Temple and Lehmann bounds for the Debye-screened Cornell potential for charmonium in the p wave

In the continuum in three dimensions, H = −0.625∇² + V(r), in GeV and GeV⁻¹, for two quarks of mass 1.6, with V(r) = −0.5e^(−0.2r)/r + (1 − e^(−0.2r)). Bound the lowest level E with ℓ = 1, using N-term polynomials in r times r² e^(−0.6r) or in r² times r² e^(−0.07r²) as reduced radial functions. Errors are relative to the binding energy below V(∞) = 1.

Bounds are rounded outwards (lower ones down, upper ones up), and Temple's parameter ρ is rounded down. Errors and the gap come from the printed numbers.

Temple's bound, E ≥ ⟨H⟩ − σ²/(ρ − ⟨H⟩) with σ² = ⟨H²⟩ − ⟨H⟩², follows from (H − E)(H − ρ) ≥ 0. It needs a ρ above ⟨H⟩ and no higher than the rest of this sector's spectrum. Interval arithmetic shows V ≥ 0.9996 − 2.03125/r. That Coulomb potential, a constant plus 0.625[−b/r] with b = 3.25, adds 0.625[−b²/(2n + 4)²] to that constant for n nodes. It therefore has its second level at 0.9996 + 0.625[−(3.25/6)²] ≈ 0.8162, so take ρ = 0.81. For reference, node counting gives 0.675696455 < E < 0.675696456. The tables give the N-term Ritz upper bound, that state's variance and Temple bound, and Lehmann's lower bound. Brackets give errors from the middle of the node count's interval.

For u = r² e^(−0.6r), Hu/u = 1.5/r + 0.775 − 0.5e^(−0.2r)/r − e^(−0.2r). ⟨1/r⟩ = 0.3, ⟨e^(−0.2r)/r⟩ = 1944/12005 ≈ 0.16193253 and ⟨e^(−0.2r)⟩ = 7776/16807 ≈ 0.46266437, so ⟨H⟩ ≈ 0.68136937. The square is 2.25/r² + 2.325/r + 0.600625 − 1.5e^(−0.2r)/r² − 3.775e^(−0.2r)/r − 1.55e^(−0.2r) + 0.25e^(−0.4r)/r² + e^(−0.4r)/r + e^(−0.4r), so ⟨H²⟩ ≈ 0.2700000 + 0.6975000 + 0.6006250 − 0.1133528 − 0.6112953 − 0.7171298 + 0.0126563 + 0.0949219 + 0.2373047 ≈ 0.4712300 and σ² ≈ 0.0069658. Temple subtracts 0.0069658/0.12863 ≈ 0.05415.
With u normalized and ru added, the matrices of 1, H and H² are S ≈ [[1, 4.16667], [4.16667, 20.8333]], H ≈ [[0.681369, 2.84546], [2.84546, 15.113]] and G ≈ [[0.47123, 1.93365], [1.93365, 11.173]]. From the unrounded entries, Ritz's equation is λ² − 1.61167λ + 0.633864 ≈ 0. Lehmann's bound, the best Temple bound in the span, is the root below ρ of det(G − ρH − λ(H − ρS)), here λ² − 2.11080λ + 0.958870 ≈ 0.
N | Ritz | its σ² | its Temple bound | Lehmann
1 | 0.6814 (1.8%) | 0.00697 | 0.627 (15%) | 0.627 (15%)
2 | 0.6814 (1.8%) | 0.00756 | 0.622 (17%) | 0.661 (4.5%)
3 | 0.67684 (0.35%) | 0.00114 | 0.6682 (2.3%) | 0.6730 (0.83%)
4 | 0.675751 (0.017%) | 0.0000535 | 0.67535 (0.11%) | 0.67537 (0.10%)
6 | 0.675710 (0.0042%) | 0.0000508 | 0.67533 (0.11%) | 0.67557 (0.039%)
8 | 0.67569674 (0.000088%) | 4.17×10⁻⁷ | 0.6756936 (0.00088%) | 0.6756952 (0.00039%)
At N = 8 (50 ms), the Ritz state's innermost 1% of probability carries 42% of σ², and its outermost 1% carries 20%. The node count's ρ = 0.885 would take Lehmann's bound to 0.67569584 (0.00019%).

For u = r² e^(−0.07r²), Hu/u = 1.4375 − 0.01225r² − 0.5e^(−0.2r)/r − e^(−0.2r). ⟨r²⟩ = 125/7 ≈ 17.857143, ⟨e^(−0.2r)/r⟩ ≈ 0.14281792 and ⟨e^(−0.2r)⟩ ≈ 0.46234665, so ⟨H⟩ ≈ 0.6849944. The square is 2.06640625 − 0.03521875r² + 0.0001500625r⁴ − 1.4375e^(−0.2r)/r − 2.875e^(−0.2r) + 0.01225r e^(−0.2r) + 0.0245r²e^(−0.2r) + 0.25e^(−0.4r)/r² + e^(−0.4r)/r + e^(−0.4r), so ⟨H²⟩ ≈ 2.0664063 − 0.6289063 + 0.0669922 − 0.2053008 − 1.3292466 + 0.0209476 + 0.1723515 + 0.0078684 + 0.0769291 + 0.2273164 ≈ 0.4753578 and σ² ≈ 0.006140. Temple subtracts 0.006140/0.1250 ≈ 0.04912.
Adding r²u gives S ≈ [[1, 17.8571], [17.8571, 446.429]], H ≈ [[0.684994, 12.3111], [12.3111, 341.509]] and G ≈ [[0.475358, 8.60242], [8.60242, 270.933]]. From the unrounded entries, Ritz's equation is λ² − 1.62779λ + 0.645764 ≈ 0. Lehmann's is λ² − 1.69004λ + 0.670319 ≈ 0.
N | Ritz | its σ² | its Temple bound | Lehmann
1 | 0.6850 (2.9%) | 0.00614 | 0.635 (13%) | 0.635 (13%)
2 | 0.6849 (2.8%) | 0.00617 | 0.635 (13%) | 0.635 (13%)
3 | 0.6777 (0.62%) | 0.00278 | 0.656 (6.1%) | 0.659 (5.1%)
4 | 0.6773 (0.49%) | 0.00243 | 0.658 (5.5%) | 0.660 (4.8%)
6 | 0.67620 (0.16%) | 0.001314 | 0.6663 (2.9%) | 0.6673 (2.6%)
8 | 0.67593 (0.072%) | 0.000842 | 0.6696 (1.9%) | 0.6701 (1.7%)
At N = 8 (1.3 s), the Ritz state's innermost 1% of probability carries 67% of σ², and its outermost 1% carries 3%.

With ρ = 0.81, the tables give at best 0.6756952 ≤ E ≤ 0.67569674, a gap of 0.00047%.